Two-electron density-matrix bounds for triplet RhH at 3.1 Å, (8e, 6o)

The bond is stretched from 1.55 to 3.1 Å. H is the Coulomb Hamiltonian of 8 electrons in the 6 natural orbitals of a ³A₁ CASSCF/def2-SVP (core potential on Rh) solution, with 5 inner orbitals (2 a₁, 1 a₂, 1 b₁, 1 b₂) kept full. This finite model is defined by its integrals in double precision, and its lower bounds say nothing about the continuum.

Orbitals (C2v labels; main atomic weights):
1 (b₁), 2 (b₂): Rh 4dπ
3 (a₁): σ; H 1s 58%, Rh 5s 39%
4 (a₁): Rh 4dδ
5 (a₁): Rh 4dσ
6 (a₁): σ*; Rh 5s 57%, H 1s 41%

The determinant Φ with occupations |222110⟩ and unpaired spins up lies at −110.1446 hartree. E is H's lowest triplet eigenvalue, in millihartree (mEh) from there, and −E will be called the correlation energy. How closely does each positivity condition bound E, and what does it forbid?

Energy bounds are rounded outwards (lower ones down, upper ones up). The gaps and percentages that follow come from the printed numbers, and are rounded up where marked ≤ and down where marked ≥.

⟨H⟩ is linear in the one- and two-electron density matrices (the moments), so its minimum under conditions that every state obeys is a lower bound, here certified in interval arithmetic. The minimizing moments are called the optimum. With annihilators a, occupations n = a†a and their total N, ⟨B†B⟩ ≥ 0 for any linear combination B of monomials aa (D), a†a† (Q) or a†a (G). For aaa (T1) or a†aa (T2), the three-electron terms cancel in ⟨B†B + BB†⟩ ≥ 0. With S_z = S = 1, the sum rules are ⟨X(N↑ − 5)⟩ = ⟨X(N↓ − 3)⟩ = ⟨XS₊⟩ = 0 for X = 1 or a†a. They fix 10 ↑↑, 15 ↑↓ and 3 ↓↓ electron pairs, and 0, 3 and 3 hole pairs. The 354 distinct moments fill blocks of these sizes.
operators | A₁ | A₂ | B₁ | B₂
D, Q, ΔS_z = 0 | 18 | 2 | 8 | 8
D, Q, ΔS_z = ±1 | 6 | 1 | 4 | 4
G, ΔS_z = 0 | 36 | 4 | 16 | 16
G, ΔS_z = ±1 | 18 | 2 | 8 | 8
T1, ΔS_z = ±1/2 | 32 | 12 | 23 | 23
T1, ΔS_z = ±3/2 | 4 | 4 | 6 | 6
T2, ΔS_z = ±1/2 | 120 | 36 | 75 | 75
T2, ΔS_z = ±3/2 | 32 | 12 | 23 | 23

H couples Φ by V = 135 mEh to a function with occupations |220112⟩ that lies Δ = 198 above it, so those two alone reach about Δ/2 − √(V² + Δ²/4) = −68. Full CI (27 ³A₁ functions) gives a state Ψ with the leading weights |222110⟩ 0.702, |220112⟩ 0.186, |221111⟩ 0.110, |221102⟩ 0.00089 and occupations 2.000, 2.000, 1.516, 1.000, 0.999, 0.485. Ψ proves E ≤ −74.9757 and is numerically exact, so a lower bound's gap to that is its own slack. Among cheaper upper bounds, CISD (21 functions) gives −74.9657, with excitations counted by orbital occupations.

In the ladder, Pauli caps each spin orbital at one electron. An eigenvalue is the least value of a condition's mean square over B with coefficients of norm 1, and the last column has those below −10⁻⁵ of the next two conditions, at each optimum.
conditions | E ≥ | gap | gap over −E | seconds | eigenvalues
D | −2294 | 2219.0243 | 2960% | 0.04 | Q −3.0, G −13
D+Pauli | −1365 | 1290.0243 | 1721% | 0.04 | Q −1.0, G −4.6
DQ | −162.6 | 87.6243 | 117% | 0.05 | G −0.47, T1 −0.50
DG | −84.10 | 9.1243 | 12% | 0.1 | Q −0.11, T1 −0.083
DQG | −75.0207 | 0.0450 | 0.060% | 0.2 | T1 −0.00037, T2 −0.00052
DQG+T1 | −74.9897 | 0.0140 | 0.019% | 0.2 | T2 −0.00033
DQG+T2 | −74.9758 | 0.0001 | ≤ 0.00014% | 1 | –
DQG+T1+T2 | −74.9758 | 0.0001 | ≤ 0.00014% | 1.1 | –

D alone lets orbital 5 [Rh 4dσ] hold 3.93 electrons, and Pauli closes 42% of the D gap.

The D+Pauli optimum violates Q, for example on orbitals 3 [σ] and 6 [σ*]. For B = a†₃↑a†₆↑, B†B = (1−n₃↑)(1−n₆↑) = 1 − n₃↑ − n₆↑ + n₃↑n₆↑ has the rounded mean 0.000 in Ψ, but −0.996 in that optimum. In all, Q closes 93% of the D+Pauli gap. Imposing this inequality alone gives E ≥ −1233, or 11% of the gain from Q. All of Q on these 2 orbitals gives E ≥ −710, or 54% of that gain.

The DQ optimum violates G, for example on orbitals 3 [σ] and 4 [Rh 4dδ]. For B = a†₃↑a₄↓, B†B = (1−n₃↑)n₄↓ = n₄↓ − n₃↑n₄↓ has the rounded mean 0.000 in Ψ, but −0.201 in that optimum. In all, G closes 99.9% of the DQ gap. Imposing this inequality alone gives E ≥ −162.2, or 0.5% of the gain from G. All of G on these 2 orbitals gives E ≥ −161.8, or 0.9% of that gain.

The DG optimum violates Q, for example on orbital 4 [Rh 4dδ]. For B = a†₄↑a†₄↓, B†B = (1−n₄↑)(1−n₄↓) = 1 − n₄↑ − n₄↓ + n₄↑n₄↓ has the rounded mean 0.000 in Ψ, but −0.053 in that optimum. In all, Q closes 99.5% of the DG gap. Imposing this inequality alone gives E ≥ −83.32, or 8.6% of the gain from Q.

The DQG optimum violates T1, for example on orbitals 3 [σ], 5 [Rh 4dσ] and 6 [σ*]. Take B₁ = a₅↓a₃↓a₃↑ and B₂ = a₆↓a₆↑a₃↓ (braces are anticommutators).
rounded mean of | Ψ | DQG
{B₁†, B₁} = n₃↑n₃↓n₅↓ + (1−n₃↑)(1−n₃↓)(1−n₅↓) = 1 − n₃↑ − n₃↓ − n₅↓ + n₃↑n₃↓ + n₃↑n₅↓ + n₃↓n₅↓ | 0.18638 | 0.18682
{B₂†, B₂} = n₃↓n₆↑n₆↓ + (1−n₃↓)(1−n₆↑)(1−n₆↓) | 0.00021 | 0.00005
{B₁†, B₂} = −[n₃↓ + (1−n₃↓)]a†₃↑a†₅↓a₆↓a₆↑ = −a†₃↑a†₅↓a₆↓a₆↑ | −0.00562 | −0.00585
In the last column the cross term's size exceeds the Cauchy–Schwarz limit √(0.18682×0.00005) = 0.00306. For B = B₁ + 21B₂, ⟨B†B + BB†⟩ = 0.18682 + 441×0.00005 − 42×0.00585 = −0.03683, against 0.04295 in Ψ. In all, T1 closes 69% of the DQG gap. Imposing this 2×2 block alone gives E ≥ −75.0164, or 14% of the gain from T1. All of T1 on these 3 orbitals gives E ≥ −75.0054, or 49% of that gain.

The DQG optimum violates T2, for example on orbitals 1, 2 [Rh 4dπ]. For B = a†₂↑a₂↓a₁↓, {B†, B} = n₁↓(1−n₂↑)n₂↓ + (1−n₁↓)n₂↑(1−n₂↓) = n₂↑ − n₁↓n₂↑ + n₁↓n₂↓ − n₂↑n₂↓ has the rounded mean 0.00000 in Ψ, but −0.00005 in that optimum. In all, T2 closes 99.8% of the DQG gap. Imposing this inequality alone gains next to nothing. All of T2 on these 2 orbitals gives E ≥ −75.0205, or 0.4% of the gain from T2.

The DQG+T1 optimum violates T2, for example on orbitals 1 [Rh 4dπ], 4 [Rh 4dδ] and 5 [Rh 4dσ]. Take B₁ = a†₁↑a₄↓a₁↓ and B₂ = a†₁↑a₅↓a₁↓.
rounded mean of | Ψ | DQG+T1
{B₁†, B₁} = (1−n₁↑)n₁↓n₄↓ + n₁↑(1−n₁↓)(1−n₄↓) = n₁↑ − n₁↑n₁↓ − n₁↑n₄↓ + n₁↓n₄↓ | 0.000000 | 0.000437
{B₂†, B₂} = (1−n₁↑)n₁↓n₅↓ + n₁↑(1−n₁↓)(1−n₅↓) | 0.000000 | 0.000073
{B₁†, B₂} = [(1−n₁↑)n₁↓ − n₁↑(1−n₁↓)]a†₄↓a₅↓ = −(n₁↑ − n₁↓)a†₄↓a₅↓ | 0.000000 | 0.000226
In the last column the cross term's size exceeds the Cauchy–Schwarz limit √(0.000437×0.000073) = 0.000179. For B = B₁ − 2B₂, ⟨B†B + BB†⟩ = 0.000437 + 4×0.000073 − 4×0.000226 = −0.000175, against 0.000000 in Ψ. In all, T2 closes 99.3% of the DQG+T1 gap. Imposing this 2×2 block alone gives E ≥ −74.9895, or 1.4% of the gain from T2. All of T2 on these 3 orbitals gives E ≥ −74.9895, or 1.4% of that gain.

The optima's moments, here and above, are uncertified. In this selection, n with no arrow counts both spins, and S is an orbital's spin.
rounded mean of | Ψ | DQG+T1+T2 | DQG+T1 | DQG | DQ
n₁, n₂ | 2.000 | 2.000 | 1.999 | 1.998 | 1.787
n₃ | 1.516 | 1.516 | 1.516 | 1.517 | 1.238
n₄ | 1.000 | 1.000 | 1.000 | 1.001 | 1.003
n₅ | 0.999 | 0.999 | 1.000 | 1.002 | 1.037
n₆ | 0.485 | 0.485 | 0.485 | 0.485 | 1.149
a†₆↑a†₆↓a₃↓a₃↑ | −0.362 | −0.362 | −0.362 | −0.362 | 0.005
S₄·S₅ | 0.249 | 0.249 | 0.249 | 0.249 | 0.162
S₅·S₆ | −0.031 | −0.031 | −0.031 | −0.031 | −0.208

So −74.9758 ≤ E ≤ −74.9757. CISD provably holds at least 74.9657/75.0207 ≥ 99.9% of the correlation energy by DQG, and 74.9657/74.9758 ≥ 99.9% by DQG+T1+T2.